Lower bounds from smaller clusters, for a biexciton with hole masses 1.5 and 1 and electron mass 1

Four point charges move in continuous three-dimensional space, with H = Σ pᵢ²/2mᵢ + Σᵢ<ⱼ qᵢqⱼ/rᵢⱼ and ħ = 1. Particles 1 to 4 have charges +1, +1, −1, −1 and masses 1.5, 1, 1, 1. E is the bottom of the spectrum, at zero total momentum, with identical particles symmetric in space. Labels such as 13 name groups of particles. Bound E by splitting H.

Bounds are rounded outwards (lower ones down, upper ones up), with the hydrogen molecules' inverse masses rounded down. Gaps, and percentages of them, come from the printed numbers.

If H is split into pieces, E is at least the sum of their ground energies. An attraction −g/r with kinetic energy νk²/2, where the momentum k is conjugate to the separation, has the ground energy −g²/(2ν). An isolated pair has ν = 1/mᵢ + 1/mⱼ:
attracting pairs | g | ν | energy alone
13, 14 | 1 | 5/3 | −0.3
23, 24 | 1 | 2 | −0.25

Drop the repulsions (12, 34) and divide each particle's kinetic energy equally among its attractions. Rounded down, the pairs get ν₁₃ = ν₁₄ = 5/6; ν₂₃ = ν₂₄ = 1, so E ≥ −½[2 × 1/(5/6) + 2 × 1/1] = −2.2000. Better, particle 1 gives 0.5 to 13 and 0.5 to 14; 2 gives 0.5 to 23 and 0.5 to 24; 3 gives 0.58 to 13 and 0.42 to 23; 4 gives 0.58 to 14 and 0.42 to 24. Then ν₁₃ = ν₁₄ = 0.9133; ν₂₃ = ν₂₄ = 0.92, and E ≥ −½[2 × 1/0.9133 + 2 × 1/0.92] ≥ −2.1819.

At zero total momentum p₁ can be eliminated, and any combination Σcₙpₙ with cⱼ − cᵢ = 1 (and c₁ = 0) is conjugate to the separation of i and j. A semidefinite program picks
k₁₃ = 0.517p₂ + p₃ + 0.331p₄, ν₁₃ = 1.267
k₁₄ = 0.517p₂ + 0.331p₃ + p₄, ν₁₄ = 1.267
k₂₃ = −0.597p₂ + 0.403p₃ − 0.155p₄, ν₂₃ = 1.387
k₂₄ = −0.597p₂ − 0.155p₃ + 0.403p₄, ν₂₄ = 1.387
To three decimals, Σνk² is 1.666p₂² + 1.664p₃² + 1.664p₄² + 1.333p₂·p₃ + 1.333p₂·p₄ + 1.331p₃·p₄, and twice the kinetic energy is 1.667p₂² + 1.667p₃² + 1.667p₄² + 1.333p₂·p₃ + 1.333p₂·p₄ + 1.333p₃·p₄. Unrounded, the latter minus the former is positive semidefinite. So E ≥ −½[2 × 1/1.267 + 2 × 1/1.387] ≥ −1.5103.

A triple can also keep part of a repulsion. Each takes a positive part of the kinetic form, which fixes its three ν (rounded here, with their shares of the isolated values; the rest of each is spent in triples that lack that pair). Its energy is at least inf (hφ)/φ for its Hamiltonian h and any φ > 0 (Barta). Here log φ is a polynomial of 255 terms in compactified distances, and Bernstein expansions verify the infimum. With optimized shares:
134: potential −0.56/r₁₃ − 0.56/r₁₄ + 0.6/r₃₄, with ν₁₃ = 0.8627 (52%), ν₁₄ = 0.8627 (52%), ν₃₄ = 0.1652 (8.3%). Its pair 13 alone would have −0.1818, and the triple is above −0.19156.
234: potential −0.42/r₂₃ − 0.42/r₂₄ + 0.4/r₃₄, with ν₂₃ = 0.8189 (41%), ν₂₄ = 0.8189 (41%), ν₃₄ = 0.0815 (4.1%). Its pair 23 alone would have −0.1077, and the triple is above −0.12585.
123 (and likewise 124): potential −0.44/r₁₃ − 0.58/r₂₃ + 0.5/r₁₂, with ν₁₃ = 0.7623 (46%), ν₂₃ = 1.0953 (55%), ν₁₂ = 0.1161 (7.0%). Its pair 23 alone would have −0.1536, and the triple is above −0.16015.
So E ≥ −0.19156 − 0.12585 − 2 × 0.16015 ≥ −0.6378.

Alternatively, keep all six forces. At each distance R of its nuclei, a hydrogen molecule's electrons lie above the clamped curve W(R), which includes 1/R and is bounded below separately. Let −ε(s) be the resulting lower bound on the nuclear motion sk²/2 + W, so that ε(0) = 1.1746. Let 3 and 4 play the molecule's electrons, with an inverse mass of at least a = 1, and keep only the relative motion of 1 and 2, whose inverse masses, rounded down, add up to ν = 1.6666. Scaling gives s = ν/a ≥ 1.6, and E ≥ −ε/a = −1.0118/1 ≥ −1.0118. Better, give a share θ of the whole potential to this molecule, with a = 0.98, and the rest to a second, of opposite charges, in which 1 and 2 play the electrons, with inverse mass b = 0.6666. What is left lets the nuclei vibrate with s = (1.6666 − 2b)/a ≥ 0.34 and (2 − 2a)/b ≥ 0.06. So E ≥ −1.0366θ²/a − 1.1066(1 − θ)²/b, whose maximum, near θ = 0.611, is at least −0.6461. The value ε = 1.0118 isn't set by the well, but is all that is proved about W beyond R = 170.

From above, 200 correlated Gaussians give E ≤ −0.5679, in ball arithmetic. Relative to that energy:
pieces | E ≥ | gap | seconds
pairs, equal shares | −2.2000 | 287% | –
pairs, tuned shares | −2.1819 | 284% | –
pairs, mixed momenta | −1.5103 | 166% | 0.02
triples | −0.6378 | 12% | 61
one hydrogen molecule | −1.0118 | 78% | –
two hydrogen molecules | −0.6461 | 14% | –
Thus −0.6378 ≤ E ≤ −0.5679, from the row for triples. Triples close 93% of the gap that pairs leave.

The rest is uncertified. The triples' own trial energies add up to −0.6345, so up to about 4.7% of their gap comes from bounding them, and the rest from the splitting. With the repulsions dropped, the best triples would give about −1.47. In the Gaussian state the repulsion is 0.244 (12) and 0.243 (34), or 52% of the pairs' gap of 0.9424. Each triple's mean in that state exceeds its bound. The last column is the loss, relative to |E|, of the best splitting without that triple and its copies.
triple | mean | excess, over all copies | loss without it
134 | −0.17309 | 0.01847 | 21%
234 | −0.10896 | 0.01689 | 16%
123 (×2) | −0.14296 | 0.03438 | 63%

The relaxations' optimal ⟨1/r⟩, beside the Gaussian state's:
pairs | coupling | pairs' optimum | triples' optimum | Gaussians
12 | +1 | dropped | 0.24 | 0.244
13, 14 | −1 | 0.789 | 0.46 | 0.435
23, 24 | −1 | 0.721 | 0.41 | 0.377
34 | +1 | dropped | 0.23 | 0.243